Casimir bounds for Ni₈Fe₃ as an 11-site fragment of the honeycomb lattice

Sites 1…6, 9, 10 are Ni²⁺ (s = 1); sites 7, 8, 11 are Fe³⁺ (s = 5/2). H = Σ J Sᵢ·Sⱼ over 11 bonds (model values, cm⁻¹):
J = 20 on 5–7, 6–8, 7–9, 8–9, 10–11
J = −8 on 1–3, 2–3, 3–4, 4–5, 4–6, 9–10
Bound E₀, the lowest of its 1,417,176 energies, by splitting H into solvable pieces.

Bounds are rounded outwards (lower ones down, upper ones up). Gaps, the slack and its shares come from the printed numbers.

If H is a sum of pieces, E₀ is at least the sum of their lowest eigenvalues. S(A) sums the spins on the sites A, so S(A)² = Σ s(s+1) + 2Σ Sᵢ·Sⱼ. Two such spins of sizes a and b, coupled to c (written a ⊗ b → c), have S(A)·S(B) = [c(c+1) − a(a+1) − b(b+1)]/2. Images are under the 4 symmetries generated by (5 6)(7 8) and (1 2).

Minimizing each bond, E₀ ≥ −6×8×1×1 − 5×20×1×(5/2 + 1) = −398. That would need S₉·S(7,8) = −2×3.5 = −7, below its minimum −6.

A star is a site with some of its neighbours. A linear program shares the couplings among stars:
  20 S₉·S(7,8) ≥ −20×1×(5 + 1) = −120
  −8 S₁·S₃ ≥ −8×1×1 = −8; likewise S₂·S₃
  −8 S₃·S₄ ≥ −8×1×1 = −8
  −8 S₄·S₅ ≥ −8×1×1 = −8; likewise S₄·S₆
  20 S₅·S₇ ≥ −20×1×(5/2 + 1) = −70; likewise S₆·S₈
  −8 S₉·S₁₀ ≥ −8×1×1 = −8
  20 S₁₀·S₁₁ ≥ −20×1×(5/2 + 1) = −70
So E₀ ≥ −120 − 2×8 − 8 − 2×8 − 2×70 − 8 − 70 = −378.

Any state's mean energy bounds E₀ from above. A collinear state with 7, 8, 11 down satisfies every bond and gives −5×50 − 6×8 = −298. In a coupled state Sᵢ acts as gᵢS(A) (projection theorem), with g = 1 at first. Joining A to B adds the energy K times the product S(A)·S(B), where K = Σ J gᵢgⱼ over the bonds between them:
  Align S(1,2,3,4) to 4: g = 1/4, inner bonds −3×8×1 = −24.
  S₁₀ with S₁₁, 1 ⊗ 5/2 → 3/2: product (3.75 − 2 − 8.75)/2 = −3.5, K = 20, energy −70; g scales by (2 − 3.5)/3.75 = −2/5 and 7/5.
  S₆ with S₈, 1 ⊗ 5/2 → 3/2: product (3.75 − 2 − 8.75)/2 = −3.5, K = 20, energy −70; g scales by (2 − 3.5)/3.75 = −2/5 and 7/5.
  S₅ with S₇, 1 ⊗ 5/2 → 3/2: product (3.75 − 2 − 8.75)/2 = −3.5, K = 20, energy −70; g scales by (2 − 3.5)/3.75 = −2/5 and 7/5.
  S(5,7) with S(6,8), 3/2 ⊗ 3/2 → 3: product (12 − 3.75 − 3.75)/2 = 2.25, K = 0, energy 0; g scales by 1/2 and 1/2.
  S(5,6,7,8) with S₉, 3 ⊗ 1 → 2: product (6 − 12 − 2)/2 = −4, K = 2×20×(7/10) = 28, energy −112; g scales by (12 − 4)/6 = 4/3 and −1/3.
  S(1,2,3,4) with S(10,11), 4 ⊗ 3/2 → 5/2: product (8.75 − 20 − 3.75)/2 = −7.5, K = 0, energy 0; g scales by (20 − 7.5)/8.75 = 10/7 and −3/7.
  S(1,2,3,4,10,11) with S(5…9), 5/2 ⊗ 2 → 1/2: product (0.75 − 8.75 − 6)/2 = −7, K = −2×8×(−4/15)×(5/14) − 8×(−1/3)×(6/35) = 208/105, energy −208/15.
So E₀ ≤ −24 − 3×70 − 112 − 208/15 = −5398/15, with S = 1/2.

method | certified E₀ | relative gap to −366.20
11 bonds | ≥ −398.00 | 8.7%
+ 17 stars | ≥ −378.00 | 3.2%
+ mixtures of S(A)², S(B)², S(A)·S(B) on pairs, ≤ 6 connected sites, stars or bicliques (0.2 s) | ≥ −378.00 | 3.2%
SDP, ⟨O†O⟩ ≥ 0 for O linear in the spins (32 moments, <0.1 s) | ≥ −514.34 | 40%
SDP, O quadratic (696 moments, 0.6 s) | ≥ −366.58 | 0.10%
collinear | ≤ −298.00 | 19%
coupled | ≤ −359.86 | 1.7%
matrix-product state (80 multiplets kept, S = 1/2, 1 s) | ≤ −366.20 | 0

Uncertified ⟨Sᵢ·Sⱼ⟩, averaged over images, in the matrix-product state (coupled state in brackets): 1.00 (1.00) on 1–3, 0.97 (1.00) on 3–4, 0.89 (0.67) on 4–5, −3.43 (−3.50) on 5–7, −2.92 (−2.80) on 7–9, 0.59 (0.40) on 9–10, −3.48 (−3.50) on 10–11. The last split's slack, −366.2 + 378 = 11.8, divides among its pieces by how far their means in that state (from unrounded correlations) exceed their minima:
piece | mean | minimum | share with images
20 S₉·S(7,8) | −116.6 | −120 | 29%
−8 S₉·S₁₀ | −4.73 | −8 | 28%
20 S₅·S₇ | −68.6 | −70 | 24%
−8 S₄·S₅ | −7.15 | −8 | 14%
20 S₁₀·S₁₁ | −69.62 | −70 | 3%
−8 S₃·S₄ | −7.75 | −8 | 2%
−8 S₁·S₃ | −7.980 | −8 | <0.5%